Replacing the long-range repulsion in a C₁₂H₁₂ non-Kekulé diradical with one hexagon by a short-range lower bound

The molecule is C₁₂H₁₂, with the SMILES [CH2]C=Cc1ccc(C([CH2])=C)cc1. Its 12 carbons, numbered in that order, have one π orbital each, and the 12 bonds are 1–2–…–9, 11–12, 4–12, 7–11 and 8–10. The Hamiltonian is H = −t Σ hᵢⱼ + U Σ nᵢ↑nᵢ↓ + Σ Vᵢⱼ(nᵢ − 1)(nⱼ − 1), where hᵢⱼ = Σσ (c†ᵢσ cⱼσ + h.c.) hops along a bond. Here t = 2.4 eV and U = 8 eV. The geometry is idealized as flat, with bonds of 1.4 Å, regular rings, radial bonds from the rings and 120° angles in the chains; 1–2–3–4, 2–3–4–12 and 6–7–8–10 are trans. The last sum has each pair of atoms once. At r Å apart, Vᵢⱼ is the screened form U/(2√(1 + 0.6117r²)) rounded to 0.01 eV, which at the shortest distances gives 2.70 eV at 1.40 Å, 1.87 eV at 2.42 Å and 1.66 eV at 2.80 Å.

E₀ is the lowest energy of this finite Pariser–Parr–Pople model with 12 π electrons. How much of the repulsion can a short-range model keep, while staying below it as an operator?

Bounds are rounded outwards (lower ones down, upper ones up), and the uniform repulsion W is rounded down. Errors come from the printed numbers.

Up to one-body terms the repulsion is ½Σᵢⱼ Vᵢⱼnᵢnⱼ, with Vᵢᵢ = U. Some of its rows are:
atom 1: 8.00, 2.70, 1.87, 1.31, 1.16, 0.89, 0.78, 0.65, 0.60, 0.58, 0.82, 1.02
atom 2: 2.70, 8.00, 2.70, 1.87, 1.66, 1.16, 0.98, 0.78, 0.72, 0.68, 1.02, 1.31
atom 3: 1.87, 2.70, 8.00, 2.70, 1.87, 1.31, 1.16, 0.89, 0.78, 0.78, 1.31, 1.87
atom 4: 1.31, 1.87, 2.70, 8.00, 2.70, 1.87, 1.66, 1.16, 0.98, 0.98, 1.87, 2.70
atom 5: 1.16, 1.66, 1.87, 2.70, 8.00, 2.70, 1.87, 1.31, 1.16, 1.02, 1.66, 1.87
atom 6: 0.89, 1.16, 1.31, 1.87, 2.70, 8.00, 2.70, 1.87, 1.66, 1.31, 1.87, 1.66

Put xᵢ = nᵢ − 1, so that Σxᵢ = 0; all eigenvalues below are on such neutral vectors. If V − W is positive semidefinite on them, dropping ½x·(V − W)x can only lower the energy. This is Onsager's argument, and it leaves the repulsion W and a one-body potential. The simpler model's ground state, tried in the full H, also gives an upper bound. A uniform on-site W can be as large as V's least eigenvalue, 4.596 eV, whose charge pattern is (0.01, −0.10, 0.17, −0.39, 0.31, −0.35, 0.51, −0.35, 0.12, 0.12, −0.34, 0.28). With W = 4.59 eV, the dropped term's mean in H's numerical ground state is spread over V's eigenvectors as follows.

eigenvalue v | ⟨x²⟩ along it | ½(v − 4.59)⟨x²⟩
4.596 | 0.6191 | 0.002
4.740 | 0.5140 | 0.039
4.953 | 0.4944 | 0.090
5.082 | 0.4775 | 0.117
5.171 | 0.4516 | 0.131
5.707 | 0.3188 | 0.178
6.047 | 0.2263 | 0.165
6.617 | 0.2061 | 0.209
7.278 | 0.2006 | 0.270
8.804 | 0.0747 | 0.157
11.703 | 0.0547 | 0.195

A small semidefinite program then chooses, for each of three ranges, a W that is positive semidefinite on neutral vectors and makes that mean nearly least, and V − W ⪰ 0 is checked exactly after rounding. The longest-ranged W is not shown. The table has each entry where some W isn't 0.

atom or pair | V | W on-site | W up to one bond
1 | 8.00 | 5.81 | 6.40
2 | 8.00 | 4.36 | 5.74
3 | 8.00 | 5.26 | 5.25
4 | 8.00 | 4.09 | 5.31
5 | 8.00 | 5.05 | 5.91
6 | 8.00 | 4.38 | 5.69
7 | 8.00 | 4.60 | 5.37
8 | 8.00 | 4.02 | 5.26
9 | 8.00 | 6.04 | 5.79
10 | 8.00 | 5.98 | 5.83
11 | 8.00 | 4.44 | 5.73
12 | 8.00 | 5.10 | 5.78
1–2 | 2.70 | 0 | 0.94
2–3 | 2.70 | 0 | 0.38
3–4 | 2.70 | 0 | 0.43
4–5 | 2.70 | 0 | 0.53
4–12 | 2.70 | 0 | 0.54
5–6 | 2.70 | 0 | 0.83
6–7 | 2.70 | 0 | 0.50
7–8 | 2.70 | 0 | 0.41
7–11 | 2.70 | 0 | 0.53
8–9 | 2.70 | 0 | 0.40
8–10 | 2.70 | 0 | 0.41
11–12 | 2.70 | 0 | 0.82

Each interacting model's energy is certified by Barta's inequality in Lieb's cone of spin-reflection-positive states, in about 13 s. The best determinant found, with Sᶻ = 1, gives −20.511 eV, which is 1.865 eV above the last row's upper bound. Errors are measured from that bound, as shares of this correlation energy.

W | largest eigenvalue of V − W | dropped term's mean in H's state | Σ⟨nᵢ↑nᵢ↓⟩ in the simpler model | E₀ ≥ | E₀ ≤ | lower bound's error
none (Hartree) | 11.70 | 9.901 | degenerate | −35.021 | – | 678%
uniform on-site | 7.11 | 1.553 | 1.98 | −24.048 | −22.243 | 90%
on-site | 6.79 | 1.182 | 1.93 | −23.643 | −22.282 | 68%
up to one bond | 5.24 | 0.576 | 1.88 | −22.976 | −22.351 | 32%
up to two bonds | 3.88 | 0.314 | 1.85 | −22.700 | −22.366 | 17%
all of V | 0.00 | 0.000 | 1.82 | −22.377 | −22.376 | –

Cutting V off in the fluctuations x, while keeping the one-body potential, isn't safe. Taking U alone or U and the bonds' Vᵢⱼ as W leaves least eigenvalues of −3.40 and −4.10 eV in V − W, and gives energies of about −18.284 and −22.174 eV, both above E₀.